Contact forces on a line: energy bounds for AAB, AAAB, AAAAB and AAAAAB with masses 3 : 1

Particles on a continuous line, at zero total momentum, have H = Σpᵢ²/2mᵢ − Σgᵢⱼ δ(xᵢ − xⱼ), with ħ = 1, masses m_A = 3 and m_B = 1, and couplings g_AA = 1 and g_AB = 3. Like particles are bosons. Bound the bottom E of the spectrum of AAB, AAAB, AAAAB and AAAAAB, and test its stability.

Bounds given as decimals are rounded outwards (lower ones down, upper ones up), and decimal values of ε down. Percentages come from the printed numbers.

Pairs. If the kinetic energy is shared out as Σaᵢⱼpᵢⱼ², with pᵢⱼ conjugate to xᵢ − xⱼ, each attractive pair contributes at least −g²/4a. With μ the reduced mass, the naive a = 1/[2μ(N − 1)], for N particles, drops the pairs' overall motion, and Hall and Post's a = (mᵢ + mⱼ)/(2μΣm) does not. Their optimized version also mixes spectators' momenta into each pᵢⱼ (particles are numbered alphabetically). Percentages are gaps to the best upper bound, relative to its size.
For AAB, the attractive pairs AA and AB get a = (1/6, 1/3) and E ≥ −3/2 + 2 × (−27/4) = −15 (52%), or a = (2/7, 8/21) and E ≥ −7/8 + 2 × (−189/32) = −203/16 (29%). With p₁₂ = (p₁ − p₂)/2 and p₁₃ = (p₁ − p₃)/2 + (1/16)p₂, the shares can be a = (0.15040, 0.47786), rounded down, and E ≥ −11.080 (12%).
For AAAB, the attractive pairs AA and AB get a = (1/9, 2/9) and E ≥ 3 × (−9/4) + 3 × (−81/8) = −297/8 (85%), or a = (1/5, 4/15) and E ≥ 3 × (−5/4) + 3 × (−135/16) = −465/16 (45%). With p₁₂ = (p₁ − p₂)/2 and p₁₄ = (p₁ − p₄)/2 + (1/20)(p₂ + p₃), the shares can be a = (0.1201, 0.3779), rounded down, and E ≥ −24.11 (20%).
For AAAAB, the attractive pairs AA and AB get a = (1/12, 1/6) and E ≥ 6 × (−3) + 4 × (−27/2) = −72 (107%), or a = (2/13, 8/39) and E ≥ 6 × (−13/8) + 4 × (−351/32) = −429/8 (54%). With p₁₂ = (p₁ − p₂)/2 and p₁₅ = (p₁ − p₅)/2 + (1/24)(p₂ + p₃ + p₄), the shares can be a = (0.1006, 0.3144), rounded down, and E ≥ −43.54 (25%).
For AAAAAB, the attractive pairs AA and AB get a = (1/15, 2/15) and E ≥ 10 × (−15/4) + 5 × (−135/8) = −975/8 (122%), or a = (1/8, 1/6) and E ≥ 10 × (−2) + 5 × (−27/2) = −175/2 (60%). With p₁₂ = (p₁ − p₂)/2 and p₁₆ = (p₁ − p₆)/2 + (1/28)(p₂ + p₃ + p₄ + p₅), the shares can be a = (0.086776, 0.26997), rounded down, and E ≥ −70.49 (29%).

Orderings. Cut space into the orderings of the particles, and split each contact's g into shares y and y′ for the two orderings that meet there. In one ordering, give the particles numbers u that step up by y from left to right. Completing the squares |∂ᵢΨ + 2mᵢuᵢΨ|², with Σmu shifted to 0, absorbs those shares and leaves the energy ε = −2[Σmu² − (Σmu)²/Σm], so E ≥ min ε. One choice is y = g/2. Another is Barta's, 2mᵢuᵢ = −∂ᵢ ln ψ for ψ = exp(−Σκᵢⱼ|xᵢ − xⱼ|) with κ = μg, and then ε is ψ's local energy. Mirror images are counted together.
For AAB, κ = 3/2 (AA) and 9/4 (AB).
ordering | ε for y = g/2 | 2mu from ψ | its ε
AAB | −6 | −15/4, −3/4, 9/2 | −201/16
ABA | −27 | −15/4, 0, 15/4 | −75/16
Halving is limited by ABA, where u = (0, 3/2, 3) and E ≥ −2[117/4 − (21/2)²/7] = −27 (174%). Barta's choice is limited by AAB, and gives E ≥ −201/16 (27%).
For AAAB, κ = 3/2 (AA) and 9/4 (AB).
ordering | ε for y = g/2 | 2mu from ψ | its ε
AAAB | −51/5 | −21/4, −9/4, 3/4, 27/4 | −453/16
AABA | −219/5 | −21/4, −9/4, 9/4, 21/4 | −201/16
Halving is limited by AABA, where u = (0, 1/2, 2, 7/2) and E ≥ −2[83/2 − 14²/10] = −219/5 (118%). Barta's choice is limited by AAAB, and gives E ≥ −453/16 (41%).
For AAAAB, κ = 3/2 (AA) and 9/4 (AB).
ordering | ε for y = g/2 | 2mu from ψ | its ε
AAAAB | −219/13 | −27/4, −15/4, −3/4, 9/4, 9 | −411/8
AAABA | −786/13 | −27/4, −15/4, −3/4, 9/2, 27/4 | −111/4
AABAA | −75 | −27/4, −15/4, 0, 15/4, 27/4 | −159/8
Halving is limited by AABAA, where u = (0, 1/2, 2, 7/2, 4) and E ≥ −2[179/2 − 26²/13] = −75 (115%). Barta's choice is limited by AAAAB, and gives E ≥ −411/8 (47%).
For AAAAAB, κ = 3/2 (AA) and 9/4 (AB).
ordering | ε for y = g/2 | 2mu from ψ | its ε
AAAAAB | −855/32 | −33/4, −21/4, −9/4, 3/4, 15/4, 45/4 | −165/2
AAAABA | −2535/32 | −33/4, −21/4, −9/4, 3/4, 27/4, 33/4 | −51
AAABAA | −3375/32 | −33/4, −21/4, −9/4, 9/4, 21/4, 33/4 | −141/4
Halving is limited by AAABAA, where u = (0, 1/2, 1, 5/2, 4, 9/2) and E ≥ −2[475/4 − (65/2)²/16] = −3375/32 (92%). Barta's choice is limited by AAAAAB, and gives E ≥ −165/2 (50%).

Best shares. Maximizing min ε, with y + y′ ≥ g at each contact, is a convex problem, whose solution is rounded here. The last column compares its multipliers with the orderings' probabilities in the best one-term trial state, each rounded so that they add up to 1. For AAB:
ordering | y | ε | probability
AAB | 0.5, 2.08 | −10.057 | 0.733 / 0.667
ABA | 0.92, 0.92 | −10.157 | 0.267 / 0.333
So E ≥ −10.157, and with six decimals in y, E ≥ −10.084 (2.3%, 0.05 s).
For AAAB:
ordering | y | ε | probability
AAAB | 0.5, 0.5, 2.63 | −20.64 | 0.582 / 0.508
AABA | 0.5, 1.5, 0.37 | −20.69 | 0.418 / 0.492
So E ≥ −20.69, and with six decimals in y, E ≥ −20.66 (2.8%, 0.01 s).
For AAAAB:
ordering | y | ε | probability
AAAAB | 0.5, 0.5, 0.5, 3.16 | −35.73 | 0.481 / 0.406
AAABA | 0.5, 0.5, 2.05, −0.16 | −35.75 | 0.353 / 0.396
AABAA | 0.5, 0.95, 0.95, 0.5 | −36.06 | 0.166 / 0.198
So E ≥ −36.06, and with six decimals in y, E ≥ −35.79 (2.7%, 0.02 s).
For AAAAAB:
ordering | y | ε | probability
AAAAAB | 0.5, 0.5, 0.5, 0.5, 3.69 | −56.25 | 0.409 / 0.338
AAAABA | 0.5, 0.5, 0.5, 2.59, −0.69 | −56.02 | 0.308 / 0.331
AAABAA | 0.5, 0.5, 1.5, 0.41, 0.5 | −56.34 | 0.283 / 0.331
So E ≥ −56.34, and with six decimals in y, E ≥ −56.20 (2.5%, 0.02 s).

Upper bounds. The state exp(−Σ c × gap between neighbours) is continuous if each rate c depends only on the two groups that the gap separates, and an ordering then has weight Π1/c, as does its mirror image.
For AAB, ψ has c = 15/4 (A|AB) and 9/2 (B|AA), and the weighted mean of its ε gives E ≤ −615/64. Rates (4.2, 4.2) give −9.800, and a sum of six such terms gives −9.861 (0.4 s).
For AAAB, ψ has c = 21/4 (A|AAB), 27/4 (B|AAA) and 15/2 (AA|AB), and the weighted mean of its ε gives E ≤ −1245/64. Rates (6.1, 5.9, 8) give −20.00, and a sum of six such terms gives −20.09 (1.3 s).
For AAAAB, ψ has c = 27/4 (A|AAAB), 9 (B|AAAA), 21/2 (AA|AAB) and 45/4 (AB|AAA), and the weighted mean of its ε gives E ≤ −1077/32. Rates (7.8, 7.6, 12, 12) give −34.65, and a sum of six such terms gives −34.84 (0.5 s).
For AAAAAB, ψ has c = 33/4 (A|AAAAB), 45/4 (B|AAAAA), 27/2 (AA|AAAB), 15 (AB|AAAA) and 63/4 (AAA|AAB), and the weighted mean of its ε gives E ≤ −1695/32. Rates (9.4, 9.2, 15, 15, 17) give −54.68, and a sum of six such terms gives −54.84 (1.6 s).

Result. The same method bounds the fragments, whose energies are the break-up thresholds. For AAB, −10.084 ≤ E ≤ −9.861. The thresholds obey E(AB) ≥ −27/8 and E(AA) ≥ −3/4, so AAB is stable by at least 6.4. For AAAB, −20.66 ≤ E ≤ −20.09. The thresholds obey E(AAB) ≥ −10.09, E(AB) + E(AA) ≥ −4.13 and E(AAA) ≥ −3.00, so AAAB is stable by at least 10. For AAAAB, −35.79 ≤ E ≤ −34.84. The thresholds obey E(AAAB) ≥ −20.66, E(AAB) + E(AA) ≥ −10.84, E(AAAA) ≥ −7.50 and E(AAA) + E(AB) ≥ −6.38, so AAAAB is stable by at least 14. For AAAAAB, −56.20 ≤ E ≤ −54.84. The thresholds obey E(AAAAB) ≥ −35.79, E(AAAB) + E(AA) ≥ −21.41, E(AAAAA) ≥ −15.00 and E(AAB) + E(AAA) ≥ −13.09, and the rest are no lower than the last, so AAAAAB is stable by at least 19.